A ground-state bootstrap for a spin-½ chain with XZX, XX and ZZ terms

Each site n ∈ ℤ has a spin ½, with Pauli matrices Xₙ, Yₙ, Zₙ, and

H = Σₙ [XₙZₙ₊₁Xₙ₊₂ + 0.75 XₙXₙ₊₁ − ZₙZₙ₊₁].

Without a trial state, bound ⟨XₙZₙ₊₁Xₙ₊₂⟩ and the energy per site, e, in every translation-invariant ground state.

Bounds are rounded outwards (lower ones down, upper ones up). Widths and percentages come from the printed bounds.

A ground state is stationary and no local operator A can lower its energy, so ⟨[H, A]⟩ = 0 and ⟨A†[H, A]⟩ ≥ 0. Here

[H, Xₙ] = 2i(−Zₙ₋₁Yₙ − YₙZₙ₊₁ + Xₙ₋₁YₙXₙ₊₁),
[H, Yₙ] = 2i(0.75Xₙ₋₁Zₙ + Zₙ₋₁Xₙ + XₙZₙ₊₁ + 0.75ZₙXₙ₊₁ + Xₙ₋₂Zₙ₋₁Zₙ − Xₙ₋₁XₙXₙ₊₁ + ZₙZₙ₊₁Xₙ₊₂),
[H, Zₙ] = 2i(−0.75Xₙ₋₁Yₙ − 0.75YₙXₙ₊₁ − Xₙ₋₂Zₙ₋₁Yₙ − YₙZₙ₊₁Xₙ₊₂).

A semidefinite program over locally translation-invariant density matrices on four spins gives only ⟨XₙZₙ₊₁Xₙ₊₂⟩ ≥ −1. Each line adds one equation, or the real part of one inequality, rescaled and with its strings translated to the origin. It was picked for its gain and brevity, from up to 12 violated ones tried at that step. Its value at the previous optimum and the program's new bound follow. Any last steps that gained almost nothing are left out.
- A = X₁Y₂: ⟨3Z₁ − 4X₁X₂ + 4X₁X₂Z₃ + 3X₁Z₂X₃ − 4Z₁Y₂Y₃ + 4X₁Z₂Z₃X₄⟩ = 0 (was −3.00), and now ⟨XₙZₙ₊₁Xₙ₊₂⟩ ≥ −0.969.
- A = 2X₁ + iY₁Z₂ + Z₁X₂: ⟨3Z₁ − 8X₁X₂ + 48Z₁Z₂ − 16Z₁Z₃ − 4X₁X₂Z₃ − 23X₁Z₂X₃ − 8Y₁Y₂Z₃ − 8Z₁X₂X₃ − 4Z₁Y₂Y₃ + 12X₁Z₂Z₃X₄⟩ ≥ 16 (was 11.04), and now ⟨XₙZₙ₊₁Xₙ₊₂⟩ ≥ −0.964.

Starting afresh from ⟨XₙZₙ₊₁Xₙ₊₂⟩ ≤ 1:
- A = Z₁Z₂: ⟨3X₁X₂ + 8X₁Z₂X₃⟩ ≤ 0 (was 8.00), and now ⟨XₙZₙ₊₁Xₙ₊₂⟩ ≤ 0.337.
- A = X₁Y₂: ⟨3Z₁ − 4X₁X₂ + 4X₁X₂Z₃ + 3X₁Z₂X₃ − 4Z₁Y₂Y₃ + 4X₁Z₂Z₃X₄⟩ = 0 (was 3.75), and now ⟨XₙZₙ₊₁Xₙ₊₂⟩ ≤ 0.255.
- A = 2X₁ − X₂ − 2iZ₁Y₂: ⟨2X₁X₂ + 4Y₁Y₂ + 18Z₁Z₂ − 4Z₁Z₃ + 8X₁X₂Z₃ − 17X₁Z₂X₃⟩ ≥ 4 (was −3.45), and now ⟨XₙZₙ₊₁Xₙ₊₂⟩ ≤ 0.213.
- A = X₁ + 2iY₂ + 2Z₁X₂: ⟨8X₁X₂ + 6Y₁Y₂ − 18Z₁Z₂ + 8Z₁Z₃ + 2X₁X₂Z₃ + 17X₁Z₂X₃ + 2Y₁Y₂Z₃ + 2Z₁X₂X₃ + 2Z₁Y₂Y₃⟩ ≤ −8 (was −6.54), and now ⟨XₙZₙ₊₁Xₙ₊₂⟩ ≤ 0.182.

Starting afresh from e ≤ 1.580:
- A = Y₁ − iX₁Z₂: ⟨6X₁X₂ + 3Y₁Y₂ − 8Z₁Z₂ + 4Z₁Z₃ + 8X₁Z₂X₃⟩ ≤ −4 (was 16.93), and now e ≤ 0.117.
- A = Z₁ + 2iX₁Y₂ + 2iY₁X₂: ⟨27X₁X₂ − 12Y₁Y₂ − 26Z₁Z₂ + 6X₁X₃ − 32Z₁Z₃ + 36X₁Z₂X₃ − 8Z₁X₂X₃ + 8X₁Z₂X₄⟩ ≤ −6 (was 41.73), and now e ≤ −0.201.
- A = X₁ − X₂ + Z₁X₂: ⟨5Z₁ + 2X₁X₂ − 8Y₁Y₂ − 24Z₁Z₂ + 9X₁Z₂X₃ + 4Y₁Y₂Z₃ + 4Z₁X₂X₃ + 8Z₁Z₂Z₃ − 4X₁Z₂Z₃X₄⟩ ≤ 0 (was 12.31), and now e ≤ −0.228.

The state may be averaged over complex conjugation and over the Pauli strings that commute with H, which settles many equations. With the remaining ones that fit the window (for single strings A within it), and the inequalities of all A on k adjacent spins, the bounds are as follows. Widths are those of e, relative to the estimate |e| ≈ 1.29531 from the trial state below.

spins | k | equations | ⟨XₙZₙ₊₁Xₙ₊₂⟩ | e | width / |e| | time
3 | 1 | 0 | −1 to 0.531 | −1.584 to 0.235 | 140% | 0.06 s
4 | 2 | 2 | −0.958 to 0.103 | −1.467 to −0.475 | 77% | 0.08 s
5 | 3 | 12 | −0.820 to −0.091 | −1.384 to −0.897 | 38% | 0.4 s
6 | 3 | 56 | −0.804 to −0.110 | −1.384 to −0.942 | 34% | 5 s

A matrix-product state of bond dimension 32 has ⟨XₙZₙ₊₁Xₙ₊₂⟩ = −0.5206 and proves e ≤ −1.29531. On six spins:

conditions | ⟨XₙZₙ₊₁Xₙ₊₂⟩
equations only | −0.804 to 0.868
equations, k = 1 | −0.804 to 0.284
equations, k = 2 | −0.804 to −0.011
equations, k = 3 | −0.804 to −0.110
e ≤ −1.29531 only | −0.858 to −0.184
equations, k = 3, e ≤ −1.29531 | −0.733 to −0.268

On six spins positivity alone gives e ≥ −1.384, and commutators add nothing to these digits. Without a trial state, the best bounds are −0.804 ≤ ⟨XₙZₙ₊₁Xₙ₊₂⟩ ≤ −0.110 and −1.384 ≤ e ≤ −0.942. They come from the first table's row for six spins. The programs' certificates are not printed.